Thermal magnetization of the spin-½ XY ferromagnet in a field on the PtS net at T = 12

The infinite PtS net has sites A, B, C and D in each cell (x,y,z). The bonds are A–B, A–B(−1,0,0), A–D(0,0,−1), A–D(−1,0,−1), B–C, B–C(0,−1,0), C–D, C–D(0,1,0) and their translates, where a bare letter means cell 0. Each site has Pauli matrices X, Y, Z, and H is the sum of −XᵢXⱼ − YᵢYⱼ over bonds and −Zᵢ over sites. Bound ⟨Z₁⟩, where spin 1 is on A, in any equilibrium state at temperature T = 12 that has all of H's symmetries.

Bounds are rounded outwards (lower ones down, upper ones up), unless marked "about". Gaps come from the printed numbers.

In equilibrium no local operator a can lower the free energy, which gives the energy–entropy balance ⟨a†[H,a]⟩/T ≥ ⟨a†a⟩ ln(⟨a†a⟩/⟨aa†⟩). The right side is convex, and so at least its tangent (1 + t)⟨a†a⟩ − c⟨aa†⟩ whenever c ≥ eᵗ.

Number the nearby sites 2 = B, 3 = B(−1,0,0), 4 = D(0,0,−1), 5 = D(−1,0,−1), 6 = A(1,0,0), 7 = C, 8 = C(0,−1,0). Then [H, X₁] = 2iZ₁Y₂ + 2iZ₁Y₃ + 2iZ₁Y₄ + 2iZ₁Y₅ − 2iY₁ and [H, Z₁] = 2iY₁X₂ − 2iX₁Y₂ + 2iY₁X₃ − 2iX₁Y₃ + 2iY₁X₄ − 2iX₁Y₄ + 2iY₁X₅ − 2iX₁Y₅, and so on. Symmetry, with complex conjugation, reduces the averages needed below to m₁ = ⟨Z₁⟩, m₂ = ⟨X₁X₂⟩, m₃ = ⟨Z₁Z₂⟩, m₄ = ⟨X₁X₆⟩, m₅ = ⟨X₁X₇⟩, m₆ = ⟨X₂X₃⟩, m₇ = ⟨X₂X₄⟩, m₈ = ⟨X₂X₅⟩ and m₉ = ⟨Z₂⟩. Each inequality is scaled to whole numbers.

For a lower bound:
a = X₁ + iY₁ has ⟨a†a⟩ = 2 − 2m₁, ⟨aa†⟩ = 2 + 2m₁ and ⟨a†[H,a]⟩ = −4 + 4m₁ + 16m₂, and with t = 0, c = 1 gives −1 + 13m₁ + 4m₂ ≥ 0.
a = X₁X₂ + Y₁Y₂ + Z₁Z₂ has ⟨a†a⟩ = 3 − 4m₂ − 2m₃, ⟨aa†⟩ = 3 − 4m₂ − 2m₃ and ⟨a†[H,a]⟩ = 48m₂ − 8m₄ − 16m₅ − 8m₆ − 8m₇ − 8m₈, and with t = 0, c = 1 gives 6m₂ − m₄ − 2m₅ − m₆ − m₇ − m₈ ≥ 0.
a = X₂ + X₁ + iY₁Z₂ has ⟨a†a⟩ = 3 + 4m₂ − 2m₃, ⟨aa†⟩ = 3 + 2m₃ and ⟨a†[H,a]⟩ = 4 + 4m₁ + 40m₂ − 4m₃ + 4m₄ + 8m₅ − 2m₉, and with t = 1/4, c = 9/7 gives 37 + 28m₁ − 140m₂ + 398m₃ + 28m₄ + 56m₅ − 14m₉ ≥ 0.
a = Z₂ + iX₁Y₂ − iY₁X₂ − Z₁ has ⟨a†a⟩ = 4 + 8m₂ − 4m₃, ⟨aa†⟩ = 4 − 8m₂ − 4m₃ and ⟨a†[H,a]⟩ = 16 + 80m₂ − 16m₃ + 8m₄ + 16m₅ + 8m₆ + 8m₇ + 8m₈, and with t = 1/2, c = 5/3 gives 3 − 28m₂ − 3m₃ + m₄ + 2m₅ + m₆ + m₇ + m₈ ≥ 0.
Added with weights 642, 111, 1, 111, these make −272 + 8374m₁ − 14m₂ + 65m₃ + 28m₄ + 56m₅ − 14m₉ ≥ 0. As no m exceeds 1 in size, m₁ ≥ 95/8374, about 0.011.

For an upper bound:
a = X₁X₂ + Y₁Y₂ + Z₁Z₂ has ⟨a†a⟩ = 3 − 4m₂ − 2m₃, ⟨aa†⟩ = 3 − 4m₂ − 2m₃ and ⟨a†[H,a]⟩ = 48m₂ − 8m₄ − 16m₅ − 8m₆ − 8m₇ − 8m₈, and with t = 0, c = 1 gives 6m₂ − m₄ − 2m₅ − m₆ − m₇ − m₈ ≥ 0.
a = X₁ − iY₁ has ⟨a†a⟩ = 2 + 2m₁, ⟨aa†⟩ = 2 − 2m₁ and ⟨a†[H,a]⟩ = 4 + 4m₁ + 16m₂, and with t = 1/4, c = 9/7 gives 17 − 199m₁ + 56m₂ ≥ 0.
a = Z₂ + iX₁Y₂ − iY₁X₂ − Z₁ has ⟨a†a⟩ = 4 + 8m₂ − 4m₃, ⟨aa†⟩ = 4 − 8m₂ − 4m₃ and ⟨a†[H,a]⟩ = 16 + 80m₂ − 16m₃ + 8m₄ + 16m₅ + 8m₆ + 8m₇ + 8m₈, and with t = 1/2, c = 5/3 gives 3 − 28m₂ − 3m₃ + m₄ + 2m₅ + m₆ + m₇ + m₈ ≥ 0.
Added with weights 5, 2, 5, these make 49 − 398m₁ + 2m₂ − 15m₃ ≥ 0. As no m exceeds 1 in size, m₁ ≤ 33/199, about 0.166.

Imposing this for every a on k connected sites, at 12 equally spaced t up to ±0.55, with stationarity and positive density matrices on k + 1 sites, is a semidefinite program. Gaps are relative to the last interval's midpoint, 0.0805.
k | shapes of k sites | unknown averages | m₁ ≥ | m₁ ≤ | gap | time
1 | 2 | 4 | −0.190 | 0.306 | 616% | 0.1 s
2 | 1 | 29 | 0.038 | 0.120 | 102% | 0.2 s
3 | 5 | 161 | 0.052 | 0.109 | 71% | 8 s

At k = 3, the range is [−1.000, 1.000] without the balance inequalities, [0.052, 0.152] with only the negative t, [0.050, 0.109] with only the positive t, and [0.051, 0.110] with four t up to ±0.45. Leaving out stationarity gives [0.050, 0.110]. At other temperatures, with the t spaced to suit, it is [0.019, 0.023] at T = 48, [0.034, 0.049] at T = 24, [0.031, 0.253] at T = 6 and [−0.107, 0.492] at T = 3.